Three-index conditions on a few orbitals: quintet RhO⁺ at 3 Å, (12e, 9o)

The bond is stretched from 1.77 to 3 Å. H is the Coulomb Hamiltonian of 12 electrons in the 9 natural orbitals of a ⁵A₂ CASSCF/def2-SVP (core potential on Rh) solution, with 6 inner orbitals (4 a₁, 1 b₁, 1 b₂) kept full. This finite model is defined by its integrals in double precision, and its lower bounds say nothing about the continuum.

Orbitals (C2v labels; main atomic weights; outer means beyond the valence shells):
1 (a₂): Rh 4dδ
2 (b₁), 3 (b₂): Rh 4dπ
4 (a₁): σ on O; O 2p 81%, O 2s 18%
5 (a₁): Rh 4dσ
6 (b₁), 7 (b₂): O 2pπ
8 (a₁): Rh 4dδ
9 (a₁): outer O pσ

The determinant Φ with occupations |222211110⟩ and unpaired spins up lies at −184.2051 hartree. E is H's lowest quintet eigenvalue, in millihartree (mEh) from there, and −E will be called the correlation energy. On which orbitals must T1 and T2′ be imposed to mend the DQG lower bound?

Energy bounds are rounded outwards (lower ones down, upper ones up). The gaps and percentages that follow come from the printed numbers.

⟨H⟩ is linear in the one- and two-electron density matrices (the moments), so its minimum under conditions that every state obeys is a lower bound, here certified in interval arithmetic. The minimizing moments are called the optimum. With annihilators a, occupations n = a†a and their total N, ⟨B†B⟩ ≥ 0 for any linear combination B of monomials aa (D), a†a† (Q) or a†a (G). For aaa (T1) or a†aa (T2), the three-electron terms cancel in ⟨B†B + BB†⟩ ≥ 0. T2′ is ⟨B†B + CC†⟩ ≥ 0, where C is of type a†aa and B adds single annihilators to it. The moments are averaged over the quintet (Ψ's below, too), and obey the sum rules ⟨S²⟩ = 6 and ⟨X(N − 12)⟩ = 0 for X = 1 or a†a.

Full CI (260 ⁵A₂ functions) gives a state Ψ with the leading weights |222211110⟩ 0.992, |222011112⟩ 0.0057, |222111111⟩ 0.0018 and occupations 2.000, 2.000, 2.000, 1.986, 1.000, 1.000, 1.000, 1.000, 0.013. Another quintet lies only about 4.1 mEh higher, so an optimum may resemble a mixture of states more than Ψ. Ψ proves E ≤ −14.8490 and is numerically exact, so a lower bound's gap to that is its own slack. DQG gives E ≥ −17.76 in 0.4 s, a gap of 2.911 mEh, or 20% of the correlation energy.

Restricted to k orbitals, T1 and T2′ are matrices with one row for each operator, or k(2k² − k + 1) spin-adapted rows. The DQG optimum, with (uncertified) occupations 1.966, 1.971, 1.971, 1.982, 1.029, 1.014, 1.014, 1.035, 0.017, violates them by over 10⁻⁵ on 13 of the 36 pairs, 49 of the 84 triples and 95 of the 126 quadruples of orbitals. An eigenvalue is the least value of a condition's mean square over B with coefficients of norm 1. Each line below adds the conditions on one of the most violated sets to DQG, or on all sets of a size at once, as separate matrices.
orbitals | rows | lowest eigenvalue | E ≥ | DQG gap closed
{1,4} | 14 | −0.0032 | −17.75 | 0.3%
{5,9} | 14 | −0.0031 | −17.74 | 0.7%
{4,6,9} | 48 | −0.0045 | −17.19 | 20%
{4,7,9} | 48 | −0.0045 | −17.19 | 20%
{1,4,5} | 48 | −0.0034 | −17.75 | 0.3%
{4,5,6,9} | 116 | −0.0059 | −16.91 | 29%
{4,5,7,9} | 116 | −0.0059 | −16.91 | 29%
{4,6,8,9} | 116 | −0.0047 | −17.11 | 22%
{4,7,8,9} | 116 | −0.0047 | −17.11 | 22%
all pairs | 504 | – | −17.54 | 7.6%
all triples | 4032 | – | −16.333 | 49%

Now grow the best of those quadruples, 4 [σ on O], 5 [Rh 4dσ], 6 [O 2pπ] and 9 [outer O pσ], by adding each time the orbital that exposes the lowest eigenvalue. The DQG optimum violates T1 on the set. For B = a₉↑a₅↑a₄↑ (braces are anticommutators), {B†, B} = n₄↑n₅↑n₉↑ + (1−n₄↑)(1−n₅↑)(1−n₉↑) = 1 − n₄↑ − n₅↑ − n₉↑ + n₄↑n₅↑ + n₄↑n₉↑ + n₅↑n₉↑ has the mean 0.0007 in Ψ, but −0.0018 in that optimum.
The DQG optimum violates T2′ on the set. For B = a†₉↓a₉↑a₅↑, {B†, B} = n₅↑n₉↑(1−n₉↓) + (1−n₅↑)(1−n₉↑)n₉↓ = n₉↓ + n₅↑n₉↑ − n₅↑n₉↓ − n₉↑n₉↓ has the mean 0.001 in Ψ, but −0.003 in that optimum. With 116 rows on {4,5,6,9} (0.4 s), E ≥ −16.91: 29% of the DQG gap is closed.

Adding orbital 1, 2, 3, 7 or 8 would expose an eigenvalue of −0.0031, −0.0034, −0.0017, −0.0048 or −0.0022, so 7 [O 2pπ] is next. The previous optimum violates T1 on the enlarged set. For B = a₉↑a₇↓a₄↑, {B†, B} = n₄↑n₇↓n₉↑ + (1−n₄↑)(1−n₇↓)(1−n₉↑) = 1 − n₄↑ − n₇↓ − n₉↑ + n₄↑n₇↓ + n₄↑n₉↑ + n₇↓n₉↑ has the mean 0.0009 in Ψ, but −0.0004 in that optimum.
The previous optimum violates T2′ on the enlarged set. Take B₁ = a†₄↓a₉↓a₇↑ and B₂ = a†₄↓a₇↓a₄↑.
rounded mean of | Ψ | optimum
{B₁†, B₁} = (1−n₄↓)n₇↑n₉↓ + n₄↓(1−n₇↑)(1−n₉↓) = n₄↓ − n₄↓n₇↑ − n₄↓n₉↓ + n₇↑n₉↓ | 0.4993 | 0.4942
{B₂†, B₂} = n₄↑(1−n₄↓)n₇↓ + (1−n₄↑)n₄↓(1−n₇↓) | 0.0013 | −0.0004
{B₁†, B₂} = [(1−n₄↓) + n₄↓]a†₇↑a†₉↓a₇↓a₄↑ = a†₇↑a†₉↓a₇↓a₄↑ | −0.0151 | −0.0212
The last column's −0.0004 for B₂ is already impossible, and the cross term makes it worse. For B = B₁ + 14B₂, ⟨B†B + BB†⟩ = 0.4942 − 196×0.0004 − 28×0.0212 = −0.1778, against 0.3313 in Ψ. With 230 rows on {4,5,6,7,9} (0.5 s), E ≥ −15.821: 67% of the DQG gap is closed.

Adding orbital 1, 2, 3 or 8 would expose an eigenvalue of −0.0023, −0.0025, −0.0025 or −0.0012, so 2 [Rh 4dπ] is next. The previous optimum violates T1 on the enlarged set. Take B₁ = a₉↑a₄↓a₂↑ and B₂ = a₉↑a₄↑a₂↓.
rounded mean of | Ψ | optimum
{B₁†, B₁} = n₂↑n₄↓n₉↑ + (1−n₂↑)(1−n₄↓)(1−n₉↑) = 1 − n₂↑ − n₄↓ − n₉↑ + n₂↑n₄↓ + n₂↑n₉↑ + n₄↓n₉↑ | 0.0003 | 0.0004
{B₂†, B₂} = n₂↓n₄↑n₉↑ + (1−n₂↓)(1−n₄↑)(1−n₉↑) | 0.0006 | 0.0000
{B₁†, B₂} = [n₉↑ + (1−n₉↑)]a†₂↑a†₄↓a₄↑a₂↓ = a†₂↑a†₄↓a₄↑a₂↓ | 0.0000 | 0.0009
In the last column B₂ has a mean square of about zero, which by Cauchy–Schwarz leaves no room for such a cross term. For B = B₁ − B₂, ⟨B†B + BB†⟩ = 0.0004 + 0.0000 − 2×0.0009 = −0.0014, against 0.0009 in Ψ.
The previous optimum violates T2′ on the enlarged set. Take B₁ = a†₂↓a₉↑a₄↓ and B₂ = a†₂↑a₉↑a₄↑.
rounded mean of | Ψ | optimum
{B₁†, B₁} = (1−n₂↓)n₄↓n₉↑ + n₂↓(1−n₄↓)(1−n₉↑) = n₂↓ − n₂↓n₄↓ − n₂↓n₉↑ + n₄↓n₉↑ | 0.0004 | 0.0003
{B₂†, B₂} = (1−n₂↑)n₄↑n₉↑ + n₂↑(1−n₄↑)(1−n₉↑) | 0.0007 | −0.0001
{B₁†, B₂} = −[n₉↑ + (1−n₉↑)]a†₂↑a†₄↓a₄↑a₂↓ = −a†₂↑a†₄↓a₄↑a₂↓ | 0.0000 | −0.0009
The last column's −0.0001 for B₂ is already impossible, and the cross term makes it worse. For B = B₁ + B₂, ⟨B†B + BB†⟩ = 0.0003 − 0.0001 − 2×0.0009 = −0.0016, against 0.0011 in Ψ. With 402 rows on {2,4,5,6,7,9} (0.8 s), E ≥ −15.683: 71% of the DQG gap is closed.

Adding orbital 1, 3 or 8 would expose an eigenvalue of −0.0031, −0.0037 or −0.0027, so 3 [Rh 4dπ] is next. With 644 rows on {2,3,4,5,6,7,9} (1.3 s), E ≥ −15.446: 79% of the DQG gap is closed.

Adding orbital 1 or 8 would expose an eigenvalue of −0.0043 or −0.0028, so 1 [Rh 4dδ] is next. With 968 rows on {1,2,3,4,5,6,7,9} (2.8 s), E ≥ −15.271: 86% of the DQG gap is closed.

Orbital 8 [Rh 4dδ] comes last. With 1,386 rows on {1,2,3,4,5,6,7,8,9} (6.4 s), E ≥ −14.9142: 98% of the DQG gap is closed, and 0.0652 mEh (0.44% of the correlation energy) is left.

So 5 of the 9 orbitals, with 17% of the rows, bring 68% of what all 9 gain.